Ground-state bootstrap of a double well coupled to three harmonic modes

On the whole of ℝ⁴, with ħ = 1, H = ½(p_x² + p_y² + p_z² + p_w²) + V and
  V = (x² − 1)² + (y − x)² + 2(z − y)² + (w − x²/2)².
Bound the ground energy E₀ on both sides.

Bounds, including derived ones, are rounded outwards (lower ones down, upper ones up). Widths and growth factors come from the printed numbers, and keep two significant digits.

Expanded, V = 1.25x⁴ − x²w − x² − 2xy + 3y² − 4yz + 2z² + w² + 1. The ground state is invariant under (x, y, z) → (−x, −y, −z). The partial derivatives of V are
  V_x = 5x³ − 2xw − 2x − 2y
  V_y = −2x + 6y − 4z
  V_z = −4y + 4z
  V_w = −x² + 2w
Stationarity, ⟨[H, O]⟩ = 0, gives
  O = xp_x: ⟨p_x²⟩ = 5⟨x⁴⟩ − 2⟨x²w⟩ − 2⟨x²⟩ − 2⟨xy⟩
  O = yp_y: ⟨p_y²⟩ = −2⟨xy⟩ + 6⟨y²⟩ − 4⟨yz⟩
  O = zp_z: ⟨p_z²⟩ = −4⟨yz⟩ + 4⟨z²⟩
  O = wp_w: ⟨p_w²⟩ = −⟨x²w⟩ + 2⟨w²⟩
  O = p_w: −⟨x²⟩ + 2⟨w⟩ = 0
  O = xp_y − yp_x: −5⟨x³y⟩ + 2⟨xyw⟩ − 2⟨x²⟩ + 8⟨xy⟩ − 4⟨xz⟩ + 2⟨y²⟩ = 0
So E₀ = ⟨ε⟩, with ε = 3.75x⁴ − 2.5x²w − 2x² − 4xy + 6y² − 8yz + 4z² + 2w² + 1.

Every state has ⟨O†O⟩ ≥ 0, and the ground state also has ⟨O†[H, O]⟩ ≥ 0, as O cannot lower its energy. For O = ∂_x + W, with a polynomial W, these are ⟨P⟩ ≥ 0 and ⟨N⟩ ≥ 0, where
  P = xV_x + W² − W_x, N = ½V_xx − 2WV_x + 0.5|∇W|², and likewise in the other variables.

From below:
  O = ∂_x + 1.2x − 0.7y − 0.3z: P₁ = 5x⁴ − 2x²w − 0.56x² − 3.68xy − 0.72xz + 0.49y² + 0.42yz + 0.09z² − 1.2
  O = ∂_y − 0.7x + 1.9y − 1.1z: P₂ = 0.49x² − 4.66xy + 1.54xz + 9.61y² − 8.18yz + 1.21z² − 1.9
  O = ∂_z − 0.3x − 1.1y + 1.5z: P₃ = 0.09x² + 0.66xy − 0.9xz + 1.21y² − 7.3yz + 6.25z² − 1.5
  O = ∂_w + 1.3w − 0.7x²: P₄ = 0.49x⁴ − 2.82x²w + 3.69w² − 1.3
  ε − 0.5P₁ − 0.5P₂ − 0.5P₃ − 0.5P₄ = 1.005x⁴ − 0.09x²w − 2.01x² − 0.16xy + 0.04xz + 0.345y² − 0.47yz + 0.225z² + 0.155w² + 3.95
This equals 2.86 + Σ vᵀGv, where the positive pivots of G's Gaussian elimination show that it is a sum of squares:
  v = (w, x², 1), G = [0.155, −0.045, 0; −0.045, 1.005, −1.025; 0, −1.025, 1.09], pivots ≈ 0.16, 0.99, 0.031
  v = (z, y, x), G = [0.225, −0.235, 0.02; −0.235, 0.345, −0.08; 0.02, −0.08, 0.04], pivots ≈ 0.23, 0.10, 0.0031
Hence E₀ ≥ 2.86.

Give weight 1 to x and weight 2 to y, z, w and each momentum. Both conditions, for all O up to a total weight, and stationarity, for products of two such O, form a semidefinite program in the moments. Its least and greatest ⟨H⟩ bound E₀, and its duals are checked exactly. The width between the bounds is relative to the zero-point energy, E₀ − min V ≈ 3.84.

constraints | free moments | lower | upper | width | seconds
⟨V⟩ with position moments only | 10 | 0 | none | — | 0.02
weight 2, without ⟨O†[H, O]⟩ ≥ 0 | 8 | 3.09 | none | — | 0.03
weight 2 (10 operators) | 8 | 3.09 | 4.05 | 0.25 | 0.05
weight 3 (18 operators) | 24 | 3.796 | 4.02 | 0.058 | 0.1
weight 4 (54 operators) | 66 | 3.839528 | 3.83989 | 9.4×10⁻⁵ | 2
weight 5 (90 operators) | 176 | 3.8395934 | 3.8395997 | 1.6×10⁻⁶ | 17

Trial states give E₀ ≤ 4.32 (Hartree product) and E₀ ≤ 3.8395981 (20 oscillator states a variable). The bootstrap's upper bound passes the first at weight 2.

With constraints left out at weight 4, each bound's distance from the opposite end of the best interval, [3.8395934, 3.8395981], grows by the factor in brackets:

restriction | lower | upper
momenta appear in no product | 3.768 (×1000) | 4.03 (×640)
no product of two momenta | 3.8377 (×27) | 3.884 (×150)
no O of weight 4 acts on y | 3.8380 (×23) | 3.854 (×49)
no O of weight 4 acts on z | 3.8381 (×21) | 3.851 (×38)
no O of weight 4 acts on w | 3.8384 (×17) | 3.851 (×38)

The same constraints bound other means. The further columns are uncertified.

mean of | certified at weight 4 | a loose optimum at weight 2, without ⟨O†[H, O]⟩ ≥ 0 | Hartree product state
w | [0.25686, 0.25708] | 0.51 | 0.20
x² | [0.51372, 0.51416] | 1.028 | 0.40
y² | [0.55593, 0.55652] | 1.00 | 0.28
z² | [0.62430, 0.62491] | 1.06 | 0.33
w² | [0.43912, 0.43924] | 0.62 | 0.39
xy | [0.30804, 0.30859] | 0.78 | 0.075
z²w² | [0.29309, 0.29345] | not fixed | 0.13
y²w² | [0.26575, 0.26609] | not fixed | 0.11
x⁴ | [0.58700, 0.58766] | 1.057 | 0.39

The loose optimum has ⟨x⁴⟩/⟨x²⟩² = 1.00, as if |x| took a single value, while the true ratio is in [2.220, 2.227]. The covariance of x and y is in [0.30804, 0.30859], so they are correlated. The harmonic approximation min V + ½Σω, with min V ≈ 0 and ω ≈ 0.83, 1.29, 2.92, 3.62, gives 4.33, which is provably too high.